Bottom of the lowest band, from local energies, in a square lattice with plane group p4gm

A particle in the infinite continuum has H = −∇² + V, where

V = −3 C₁ + 1.5 C₂ − C₃
C₁ = cos x cos y
C₂ = sin 2x sin y − sin x sin 2y
C₃ = cos 3x cos y + cos x cos 3y

Lengths are in units of a/2π and energies of (2πħ/a)²/2m, for a square of side a. Reciprocal vectors G = (h, j) have integer entries, and |G|² = h² + j². Bound the least energy E₀, which is measured from V's mean.

Bounds are rounded outwards (lower ones down, upper ones up). Percentages come from the printed numbers.

Term by term V ≥ −(3×1 + 1.5×2 + 1×2) = −8, and subdividing the cell proves V ≥ v = −5.01. To improve on E₀ ≥ −5.01, write H = (∇ + ∇S)†·(∇ + ∇S) + ε, with S real and periodic. Here ε = V + ∇²S − |∇S|² is the local energy of exp(−S). The first term is nonnegative and annihilates exp(−S), so min ε ≤ E₀ ≤ max ε (Barta).

Build S from C₁, C₂ and C₃. Each symmetrized wave C below has −∇²C = tC, so its coefficient in ∇Cᵢ·∇Cⱼ is that in CᵢCⱼ times (tᵢ + tⱼ − t)/2.

wave | t | size at most
C₁ | 2 | 1
C₂ | 5 | 2
C₃ | 10 | 2
C₄ = cos 2x + cos 2y | 4 | 2
C₅ = cos 2x cos 2y | 8 | 1
C₆ = sin 3x sin 2y − sin 2x sin 3y | 13 | 2
C₇ = cos 4x + cos 4y | 16 | 2
C₈ = sin 4x sin y − sin x sin 4y | 17 | 2
C₉ = cos 3x cos 3y | 18 | 1
C₁₀ = cos 4x cos 2y + cos 2x cos 4y | 20 | 2
C₁₁ = sin 4x sin 3y − sin 3x sin 4y | 25 | 2
C₁₂ = sin 5x sin 2y − sin 2x sin 5y | 29 | 2
C₁₃ = cos 4x cos 4y | 32 | 1
C₁₄ = cos 6x + cos 6y | 36 | 2
C₁₅ = cos 6x cos 2y + cos 2x cos 6y | 40 | 2

C₁² = 1/4 + (1/4) C₄ + (1/4) C₅, so |∇C₁|² = 1/2 − (1/2) C₅
C₁C₂ = −(1/4) C₂ + (1/4) C₆, so ∇C₁·∇C₂ = −(1/4) C₂ − (3/4) C₆
C₁C₃ = (1/4) C₄ + (1/2) C₅ + (1/4) C₇ + (1/4) C₁₀, so ∇C₁·∇C₃ = C₄ + C₅ − (1/2) C₇ − C₁₀
C₂² = 1/2 − (1/2) C₁ − (1/4) C₄ + (1/2) C₃ − (1/4) C₇ − (1/2) C₉ + (1/4) C₁₀, so |∇C₂|² = 5/2 − 2 C₁ − (3/4) C₄ + (3/4) C₇ + 2 C₉ − (5/4) C₁₀
C₂C₃ = (1/2) C₂ − (1/4) C₆ − (1/4) C₈ − (1/4) C₁₁ + (1/4) C₁₂, so ∇C₂·∇C₃ = (5/2) C₂ − (1/4) C₆ + (1/4) C₈ + (5/4) C₁₁ − (7/4) C₁₂
C₃² = 1/2 + (1/4) C₄ + (1/2) C₅ + (1/2) C₁₀ + (1/2) C₁₃ + (1/4) C₁₄ + (1/4) C₁₅, so |∇C₃|² = 5 + 2 C₄ + 3 C₅ − 3 C₁₃ − 2 C₁₄ − (5/2) C₁₅

For S = s₁C₁ + s₂C₂ + s₃C₃, ε has mean −0.5 s₁² − 2.5 s₂² − 5 s₃², and its terms include C₁ times −3 − 2 s₁ + 2 s₂², C₂ times 1.5 − 5 s₂ + 0.5 s₁s₂ − 5 s₂s₃ and C₃ times −1 − 10 s₃.

The coefficients −1.5, 0.3 and −0.1 would make ∇²S cancel V. Tuned for a term-by-term estimate, S = −0.52 C₁ + 0.31 C₂ − 0.1 C₃ gives
ε = −0.42545 − 1.7678 C₁ + 0.0244 C₂ − 0.051925 C₄ + 0.0012 C₅ − 0.2573 C₆ − 0.020075 C₇ + 0.0155 C₈ − 0.1922 C₉ + 0.224125 C₁₀ + 0.0775 C₁₁ − 0.1085 C₁₂ + 0.03 C₁₃ + 0.02 C₁₄ + 0.025 C₁₅.
The waves add up to at most 3.640 in size, so E₀ ≥ −4.07.

Tuned for the true minimum, S = −1.1 C₁ + 0.28 C₂ − 0.06 C₃ gives
ε = −0.819 − 0.6432 C₁ + 0.03 C₂ − 0.4 C₃ − 0.0804 C₄ + 0.4622 C₅ − 0.4704 C₆ + 0.0072 C₇ + 0.0084 C₈ − 0.1568 C₉ + 0.23 C₁₀ + 0.042 C₁₁ − 0.0588 C₁₂ + 0.0108 C₁₃ + 0.0072 C₁₄ + 0.009 C₁₅.
At (0, 0), ε ≈ −1.60, and subdivision proves −1.67 ≤ ε ≤ 1.7 everywhere.

Since min ε is concave in S, it can be maximized numerically, and then proved by subdivision. The listed waves join S in order of their terms' sizes in the last ε above. The shortfall is measured from the upper end of −1.21334 ≤ E₀ ≤ −1.21333, which Ritz's method and a Schur complement give in 461 fully symmetric functions (the ground state is positive, so it has that symmetry).

waves in S | rounded coefficients of C₁, C₂, C₃ | E₀ ≥ | relative shortfall | time
C₁, C₂ and C₃ | −1.1, 0.28, −0.06 | −1.661 | 37% | 41 ms
+ C₅, C₆ | −1.2, 0.23, −0.07 | −1.528 | 26% | 74 ms
+ C₄, C₉, C₁₀ | −1.3, 0.24, −0.07 | −1.295 | 6.7% | 0.1 s
+ C₇, C₈, C₁₁, C₁₂, C₁₃, C₁₄, C₁₅ | −1.3, 0.24, −0.07 | −1.228 | 1.2% | 2.4 s
+ 15 more from the previous row's ε | −1.4, 0.25, −0.07 | −1.2151 | 0.15% | 3.0 s

Add one wave to C₁, C₂ and C₃ and optimize again, for six of the twelve others. C₄ with a rounded coefficient of −0.11 gives E₀ ≥ −1.439 (removing 50% of the shortfall), C₅ with −0.025 gives −1.646 (3.4%), C₆ with −0.026 gives −1.533 (29%), C₉ with 0.015 gives −1.632 (6.5%), C₁₀ with 0.015 gives −1.540 (27%) and C₁₂ with −0.0044 gives −1.589 (16%).

Second-order perturbation theory gives −3²×(1/4)/2 − 1.5²×(1/2)/5 − 1²×(1/2)/10 ≈ −1.400, which is provably too low, by about 15% of |E₀|.